Freezing one spin at a time: a lower bound for a 12-site piece of the triangular lattice in the Hubbard model

The sites, with one orbital each, lie on a triangular grid:

     1
   2   3       4   5
 6   7   8   9  10
      11
        12

The 18 nearest-neighbour bonds are 1–2–3, 4–5, 6–7–8–9–10, 11–12, 1–3, 2–6, 2–7, 3–7, 3–8, 4–9, 4–10, 5–10, 7–11 and 8–11. The Hamiltonian is H = −t Σ hᵢⱼ + U Σ nᵢ↑nᵢ↓, where hᵢⱼ = Σσ (c†ᵢσ cⱼσ + h.c.) hops along a bond. Here t = 1 and U = 4, so energies are in units of t.

We bound E₀, the lowest energy of this finite lattice model with 10 electrons, from below using only 12×12 matrices.

Bounds are rounded outwards (lower ones down, upper ones up), unless marked “about”. Gaps and percentages come from the printed numbers.

The one-electron levels are −3.522, −2.603, −1.543, −0.699, −0.453, 0.126, 1 (twice), 1.181, 1.494, 1.877 and 2.141, so 10 free electrons close a shell below a gap of 0.579. Minimizing the one-body part and the interaction separately gives about −17.64. From above, the best determinant found, which breaks spin symmetry with |n↑ − n↓| up to 0.87, gives −10.250 and a Lanczos vector of spin 0 over 627,264 determinants gives E₀ ≤ −11.732, a correlation energy of 1.482.

Every multiplet has a state with five electrons of each spin. Write H = H↑ + H↓, where H↑ has the up spins' one-body terms and half of the interaction. The down electrons don't move in H↑ (a Falicov–Kimball model), so its minimum is found by freezing them on five sites, raising those by 2, and filling the lowest five levels. H↓ has the same minimum. There are 792 patterns, in 582 symmetry classes, and all were bounded in interval arithmetic in 0.03 s. These are the lowest eight and the highest two. A bond is cut if just one of its ends holds a frozen electron.

frozen on | equivalent patterns | bonds cut | moving electrons there | energy ≥
{3, 4, 5, 7, 9} | 2 | 11 | 0.85 | −6.3468
{1, 4, 7, 10, 12} | 1 | 12 | 0.76 | −6.3457
{2, 4, 5, 7, 9} | 2 | 11 | 0.88 | −6.3144
{2, 3, 4, 5, 9} | 2 | 10 | 0.87 | −6.3087
{3, 4, 5, 9, 11} | 2 | 11 | 0.83 | −6.3076
{1, 4, 5, 7, 9} | 2 | 11 | 0.81 | −6.3019
{1, 2, 4, 10, 12} | 1 | 9 | 0.77 | −6.2852
{1, 2, 4, 7, 12} | 2 | 11 | 0.77 | −6.2839
{2, 6, 7, 11, 12} | 1 | 5 | 1.26 | −5.2528
{6, 8, 9, 11, 12} | 1 | 7 | 0.99 | −5.2296

With {3, 4, 5, 7, 9} frozen, the filled levels are −2.780, −1.623, −1.350, −0.338 and −0.255, and the next is 1.172. Before rounding, the filled levels add up to the table's first energy, so E₀ ≥ 2×(−6.3468) = −12.6936. That closes 84% of the distance from −17.64 to the upper bound and leaves 65% of the correlation energy.

Nothing yet makes the frozen and the moving electrons share one density, as the two spins do at Sᶻ = 0 in any multiplet. Adding Σ wᵢ(nᵢ↑ − nᵢ↓) to H↑ and subtracting it from H↓ leaves H unchanged, and keeps the halves mirror images. A moving electron now pays wᵢ and a frozen one −wᵢ. The table gives mean densities per spin and site for the pattern above, each rounded on its own, and tuned values of w, with w₁ = 0.

equivalent sites | frozen | moving | trial state | w
1 | 0 | 0.65 | 0.45 | 0
2 | 0 | 0.45 | 0.38 | 0.08
3 | 1 | 0.19 | 0.42 | −0.01
4, 10 | 1/2 | 0.38 | 0.33 | −0.01
5 | 1 | 0.12 | 0.40 | −0.07
6 | 0 | 0.67 | 0.46 | 0.17
7 | 1 | 0.20 | 0.40 | 0.07
8 | 0 | 0.65 | 0.44 | 0.1
9 | 1 | 0.16 | 0.43 | 0.15
11 | 0 | 0.47 | 0.46 | 0.11
12 | 0 | 0.67 | 0.48 | 0.11

lowest patterns now | bonds cut | filled levels' sum ≥ | Σw over the pattern | energy ≥
{3, 4, 6, 8, 12} | 12 | −5.8591 | 0.36 | −6.2191
{3, 5, 6, 9, 11} | 14 | −5.8686 | 0.35 | −6.2186
{3, 4, 6, 9, 11} | 13 | −5.8021 | 0.41 | −6.2121
{4, 5, 6, 9, 11} | 9 | −5.8620 | 0.35 | −6.2120
{2, 3, 4, 6, 8} | 11 | −5.8811 | 0.33 | −6.2111
{1, 4, 7, 8, 12} | 13 | −5.9407 | 0.27 | −6.2107

So E₀ ≥ 2×(−6.2191) = −12.4382, and the gap shrinks by 27%, to 48% of the correlation energy. For other U and electron numbers N the same steps give:

U | N | a lowest pattern at w = 0 | bonds cut | E₀ ≥ | with tuned w | E₀ ≤ (determinant)
−4 | 10 | {3, 5, 6, 9, 11} | 14 | −30.224 | −29.866 | −27.598
0.5 | 10 | {4, 5, 7, 9, 10} | 6 | −16.823 | −16.642 | −16.560
2 | 10 | {3, 4, 5, 7, 9} | 11 | −14.728 | −14.383 | −13.417
8 | 10 | {1, 4, 7, 10, 12} | 12 | −10.514 | −10.235 | −7.068
16 | 10 | {1, 2, 4, 5, 12} | 8 | −8.806 | −8.415 | −5.129
4 | 4 | {1, 12} | 3 | −12.064 | −11.171 | −10.587
4 | 6 | {5, 6, 12} | 5 | −14.349 | −13.315 | −12.189
4 | 8 | {5, 9, 11, 12} | 7 | −14.197 | −13.709 | −11.968
4 | 12 | {2, 3, 4, 7, 10, 11} | 12 | −10.194 | −9.165 | −6.468
4 | 14 | {2, 3, 4, 5, 7, 8, 10} | 9 | −4.219 | −3.112 | −0.595
4 | 16 | {1, 2, 3, 6, 7, 8, 11, 12} | 1 | 3.880 | 4.659 | 6.723